A donor in a parabolic well

The confinement has ω_z = 1. In effective atomic units and without spin, H = ½p² + ½z² − 1/r. Enclose E, the second level with L_z = m = 0 and odd parity under z → −z, in the 3D continuum.

Bounds, including intermediate ones, are rounded outwards (lower ones down, upper ones up). Gaps and percentages come from the printed numbers.

Expanded, H = H₀ − 1/r with H₀ = ½p² + ½z². Its spectrum in the sector starts at E₀ = 1.5·1 = 1.5.

Dropping the harmonic terms leaves the Coulomb level n = 3, so E ≥ −1/18. Giving 0.125p² to the attraction puts its level n = 3 at −(1/18)/0.25. Then H₀ − 0.125p² starts at 1.5·√0.75 ≥ 1.2990. Together, E ≥ 1.0767.

To prove E ≥ ε, show that H − ε has at most one negative eigenvalue. For a share t of the kinetic energy, write H − ε = [t(p² + λ²)/2 − 1/r] + W. The bracket is diagonal in the Sturmians, which are Coulomb functions with the common exponent λ and ⟨1/r⟩ = 1. Its entries are tλn − 1, with n = radial nodes + ℓ + 1, so only the first few are negative. If W ≥ 0, then W ≥ WP(PWP)⁻¹PW for any projector P (Aronszajn), and with P on a few Sturmians that leaves a finite matrix. For one function φ, with w = ⟨s, Wφ⟩ on each Sturmian s, the determinant changes sign, so that one negative eigenvalue is lifted, if ⟨φ, Wφ⟩ + Σw²/(tλn − 1) < 0. Sturmians left out of a table have w = 0.

Take t = 0.14, λ = 2 and ε = 1.11. Then H₀ − 0.07p² starts at 1.5·√0.86 ≥ 1.3910. That is at least ε + tλ²/2 = 1.39, so W ≥ 0. For the single Sturmian φ with nℓ = 3p,
  Wφ = [5.16/r − 3.11 + ½z²]φ.
The table has each operator's element between s and φ at λ = 1. By scaling, w is their sum with the weights −3.11/2 = −1.555 and 0.5/2³ = 0.0625, plus 5.16 for s = φ.
s (nℓ) | overlap | z² | w | tλn − 1 | w²/(tλn − 1)
2p | −1 | −27/2 | 0.7113 | −0.44 | −1.150
3p | 3 | 36 | 2.745 | −0.16 | −47.09
4p | −√10/2 | −27√10/2 | −0.2095 | 0.12 | 0.3658
4f | 0 | −6√10 | −1.186 | 0.12 | 11.72
5p | 0 | 54√5/5 | 1.509 | 0.4 | 5.693
5f | 0 | 42√5/5 | 1.174 | 0.4 | 3.446
6p | 0 | −9√35/10 | −0.3328 | 0.68 | 0.1629
6f | 0 | −9√10/5 | −0.3558 | 0.68 | 0.1862
The last column and ⟨φ, Wφ⟩ = 2.745 add up to −24 < 0. That lifts one of the two negative eigenvalues, so E ≥ 1.11.

Now P takes all Sturmians with n ≤ N. The upper bound is Rayleigh–Ritz's in the same shells, with its own λ, and both are checked in interval arithmetic.
N | functions | λ | t | lower | upper | gap/binding | seconds, given λ
3 | 2 | 1.6 | 0.16 | 1.16 | 3.5 | 19 | 0.01
4 | 4 | 1.3 | 0.18 | 1.20 | 2.30 | 9.1 | 0.02
6 | 9 | 1.5 | 0.12 | 1.27 | 1.80 | 4.4 | 0.01
8 | 16 | 2 | 0.069 | 1.309 | 1.59 | 2.3 | 0.01
11 | 30 | 2.5 | 0.04 | 1.344 | 1.50 | 1.3 | 0.02
15 | 56 | 2 | 0.052 | 1.356 | 1.425 | 0.57 | 0.03
21 | 110 | 2.5 | 0.0343 | 1.366 | 1.391 | 0.21 | 0.08
29 | 210 | 2.5 | 0.032 | 1.3733 | 1.3811 | 0.064 | 0.1
41 | 420 | 3 | 0.023 | 1.37833 | 1.37915 | 0.0068 | 0.6
52 | 676 | 3 | 0.023 | 1.378920 | 1.379017 | 8.0e-4 | 1
The binding energy obeys 0.120983 ≤ E₀ − E ≤ 0.121080, and relative gaps use its lower end. The earlier lower bounds fall short of the best upper one by 1190% (free atom), 250% (shared kinetic energy) and 222% (one-function projection). For a host like ZnO (mass 0.27, permittivity 8) the energy unit is 115 meV, so this level lies about 13.9 meV below E₀.

Keeping only the lowest angular momenta, at N = 29 and the same λ, with t searched afresh:
max ℓ | its weight in ψ at N = 52 (uncertified) | lower | upper
1 | 0.1140 | 1.16 | 2.9
3 | 0.1873 | 1.26 | 2.08
5 | 0.2256 | 1.313 | 1.74
7 | 0.1802 | 1.336 | 1.58
9 | 0.1206 | 1.351 | 1.50

The best Ritz function's moments (uncertified) are ⟨1/r⟩ ≈ 0.207, ⟨x² + y²⟩ ≈ 44.6 and ⟨z²⟩ ≈ 1.48.

Other levels, bounded the same way:
sector | level | lower | upper | level − E ≥ | ≤
m = 0, even in z | 1 | −0.24594 | −0.24589 | −1.62496 | −1.62481
m = 1, even in z | 1 | 0.30513 | 0.30514 | −1.07389 | −1.07378
m = 1, odd in z | 1 | 1.33167 | 1.33171 | −0.04735 | −0.04721
m = 0, odd in z | 1 | 1.06623 | 1.06626 | −0.31279 | −0.31266

Varying a factor on the confining frequencies:
factor | E₀ | binding at least | at most
0.3 | 0.45 | 0.10041 | 0.10042
0.7 | 1.05 | 0.11478 | 0.11494
1 | 1.5 | 0.12098 | 0.12108
1.4 | 2.1 | 0.1262 | 0.1293